Extended Bose–Hubbard model on the Kekulé honeycomb lattice at fixed chemical potential: moment bootstrap

Each site of the infinite Kekulé honeycomb lattice (disjoint hexagons, joined by link bonds) holds any number of bosons, n = b†b. A site has 2 hexagon bonds and 1 link bond.
H = −Σ_hexagon (b_i†b_j + h.c.) − 0.1 Σ_link (b_i†b_j + h.c.) + ½ Σ_hexagon n_i n_j + 0.05 Σ_link n_i n_j + (3/2) Σ n_i(n_i − 1) − Σ n_i.
Bound e, the lowest energy per site over all particle numbers.

Bounds and proved ranges are rounded outwards (lower ends down, upper ends up). Gaps come from the rounded bounds.

For a first lower bound, dropping (b_i − b_j)†(b_i − b_j) ≥ 0 and n_i n_j ≥ 0 from every bond leaves (3/2)n(n − 1) − 3.1n on each site. For n = 0, 1, 2, … this convex function starts 0, −3.1, −3.2, −0.3, 5.6, so e ≥ −3.2.

Trial states give the upper bounds −1.549 from a mean-field product with ⟨n⟩ = 0.95 and |⟨b⟩| = 0.91; −1.644 from a product of clusters of 4 sites.

The bootstrap works with the moments of a large periodic lattice's ground state, which stays a ground state when averaged over the space group, complex conjugation and the global phase. Let 1 be a neighbour of site 0 across a hexagon bond and 2 be a neighbour across a link bond, and average over the choices. Then
e = −⟨n⟩ + (3/2)⟨b†²b²⟩ − 2⟨b₀†b₁⟩ − 0.1⟨b₀†b₂⟩ + ½⟨n₀n₁⟩ + 0.025⟨n₀n₂⟩.
Minimizing this under constraints that the ground state obeys gives a lower bound. For any operators O, the matrix ⟨O†O′⟩ is positive (positivity), and ⟨[H, O]⟩ = 0 (stationarity). As no O can lower the energy, the matrix G(O, O′) = ½⟨O†[H, O′] + O′†[H, O]⟩ is positive too (stability). For example,
G(b, b) = ⟨n⟩ − 3⟨b†²b²⟩ + 2⟨b₀†b₁⟩ + 0.1⟨b₀†b₂⟩ − ⟨n₀n₁⟩ − 0.05⟨n₀n₂⟩
G(b†, b†) = −1 + 6.05⟨n⟩ + 3⟨b†²b²⟩ − 2⟨b₀†b₁⟩ − 0.1⟨b₀†b₂⟩ + ⟨n₀n₁⟩ + 0.05⟨n₀n₂⟩
G(n, n) = 2⟨b₀†b₁⟩ + 0.1⟨b₀†b₂⟩
G(b², b²) = −⟨b†²b²⟩ − 6⟨b†³b³⟩ + 4⟨b₀†²b₀b₁⟩ + 0.2⟨b₀†²b₀b₂⟩ − 2⟨b₀†²b₁†b₀²b₁⟩ − 0.1⟨b₀†²b₂†b₀²b₂⟩
G(b†b², b†b²) = −2⟨b†²b²⟩ − 8⟨b†³b³⟩ − 3⟨b†⁴b⁴⟩ + 4⟨b₀†²b₀b₁⟩ + 0.2⟨b₀†²b₀b₂⟩ − ⟨b₀†²b₁†b₀²b₁⟩ − 0.05⟨b₀†²b₂†b₀²b₂⟩ + 2⟨b₀†³b₀²b₁⟩ + 0.1⟨b₀†³b₀²b₂⟩ − ⟨b₀†³b₁†b₀³b₁⟩ − 0.05⟨b₀†³b₂†b₀³b₂⟩
G(b†², b†²) = 2 + 44.2⟨n⟩ + 37⟨b†²b²⟩ + 6⟨b†³b³⟩ − 8⟨b₀†b₁⟩ − 0.4⟨b₀†b₂⟩ + 8⟨n₀n₁⟩ + 0.4⟨n₀n₂⟩ − 4⟨b₀†²b₀b₁⟩ − 0.2⟨b₀†²b₀b₂⟩ + 2⟨b₀†²b₁†b₀²b₁⟩ + 0.1⟨b₀†²b₂†b₀²b₂⟩
G(b, b†b²) = −2⟨b†²b²⟩ − 3⟨b†³b³⟩ + 2⟨b₀†²b₀b₁⟩ + 0.1⟨b₀†²b₀b₂⟩ − ⟨b₀†²b₁†b₀²b₁⟩ − 0.05⟨b₀†²b₂†b₀²b₂⟩

The first rung is positivity for the operators 1, b₀², b₀³, and b, b† and n on site 0 and its 3 neighbours. Later rungs add stationarity and stability, which grow with the moments in use, and these groups of operators with their adjoints (not counting any that the first rung has):
hops (6 operators): b_i†b_j, n_j on bonds at site 0
far (30 operators): b within three steps
two-step (18 operators): b_i†b_k for two-step paths that contain site 0
cubics (32 operators): b_i, n_i b_i, n_i b_j, b_i†b_j² on the hops' bonds
pairs (13 operators): b_i², b_i b_j there
quartics (19 operators): b_i†²b_i², b_i†²b_i b_j, n_i n_j there
integers: ⟨O†(n₀ − m)(n₀ − m − 1)O′⟩ is positive, for m = 0…3 and O of degree 2 or less
Each dual certificate is checked in interval arithmetic. Its residual is controlled by a priori bounds ⟨b†ᵏbᵏ⟩ ≤ 2.1, 2.2, 2.1, 2.6, … for k = 1, 2, …, which follow from G(bᵏ, bᵏ) ≥ 0.

Each row keeps the earlier constraints. Where there was a choice, the first column shows the gap that each candidate would leave, and the best was taken. Gaps to −1.644 are relative to the size of the best trial state's hopping energy, which is 1.80.
gap if added | added | moments | largest matrix | e ≥ | gap | seconds (other candidates excluded)
– | first rung | 11 | 5 | −2.613 | 54% | 0.02
– | stationarity and stability | 31 | 5 | −2.613 | 54% | 0.02
hops 17%, far 54%, two-step 32%, cubics 22%, pairs 54%, quartics 52%, integers 52% | hops | 102 | 11 | −1.946 | 17% | 0.03
far 17%, two-step 13%, cubics 13%, pairs 14%, quartics 13%, integers 17% | quartics | 218 | 30 | −1.875 | 13% | 0.07
far 13%, two-step 9.8%, cubics 12%, pairs 13%, integers 13% | two-step | 293 | 48 | −1.820 | 9.8% | 0.1
far 9.4%, cubics 8.9%, pairs 9.3%, integers 9.6% | cubics | 628 | 48 | −1.804 | 8.9% | 0.5
far 7.4%, pairs 8.8%, integers 8.8% | far | 1342 | 48 | −1.778 | 7.4% | 2
pairs 7.4%, integers 7.3% | integers | 1348 | 48 | −1.776 | 7.3% | 4
– | pairs | 1348 | 48 | −1.776 | 7.3% | 3
The last rung has 126 stationarity equations. Its gap is 11% without stability, 8.9% without cubics, 8.9% without hops, 8.8% without two-step, 8.7% without far, 8.3% without quartics, 7.5% without stationarity, 7.4% without integers and still 7.3% without pairs.

Some optimal moments of the first and last rungs follow. They are uncertified, and quantities at an optimum use their unrounded values. Extremizing a moment on the last rung, with the energy held below the best trial state's, proves a range for it. A dash marks a first-rung moment that isn't in e.
moment | first rung | last rung | proved range
⟨n⟩ | 1.14 | 0.99 | 0.82 to 1.13
⟨b†²b²⟩ | 0.15 | 0.44 | 0.22 to 0.62
⟨b₀†b₁⟩ | 1.14 | 0.90 | 0.69 to 1.01
⟨b₀†b₂⟩ | 1.14 | 0.68 | −0.47 to 0.93
⟨n₀n₁⟩ | 1.29 | 0.82 | 0.50 to 1.09
⟨b†³b³⟩ | – | 0.08 | 0.005 to 0.15
At the last optimum, G(b, b†b²)² ≤ G(b, b) G(b†b², b†b²) reads 0.206² ≤ 0.684 × 0.804. The bounds leave open whether the density is exactly 1. Maximizing e under the same constraints, with no trial state, gives e ≤ −0.779. In all, −1.776 ≤ e ≤ −1.644. Fitted to the last rung's moments, the operator A ≈ b₀ + 0.63n₀b₀ − 0.71 Σ_hexagon b_j − 0.06 Σ_link b_j + 0.069n₀ Σ_hexagon b_j − 0.04n₀ Σ_link b_j + 0.0035 Σ_hexagon n_j b_j − 0.0038 Σ_link n_j b_j has ⟨A†A⟩ = 0.0055 before rounding, against 0.99 for its first term alone, so its square is a nearly tight constraint.

With stationarity, stability, hops, quartics and two-step added, at other chemical potentials:
coefficient of Σ n | e ≥ | trial state's e | ⟨n⟩
1/2 | −0.62 | −0.48 | 0.34 to 0.78
−1/4 | −1.15 | −0.99 | 0.51 to 0.98
−7/4 | −2.64 | −2.44 | 0.90 to 1.37
−5/2 | −3.61 | −3.39 | 1.09 to 1.56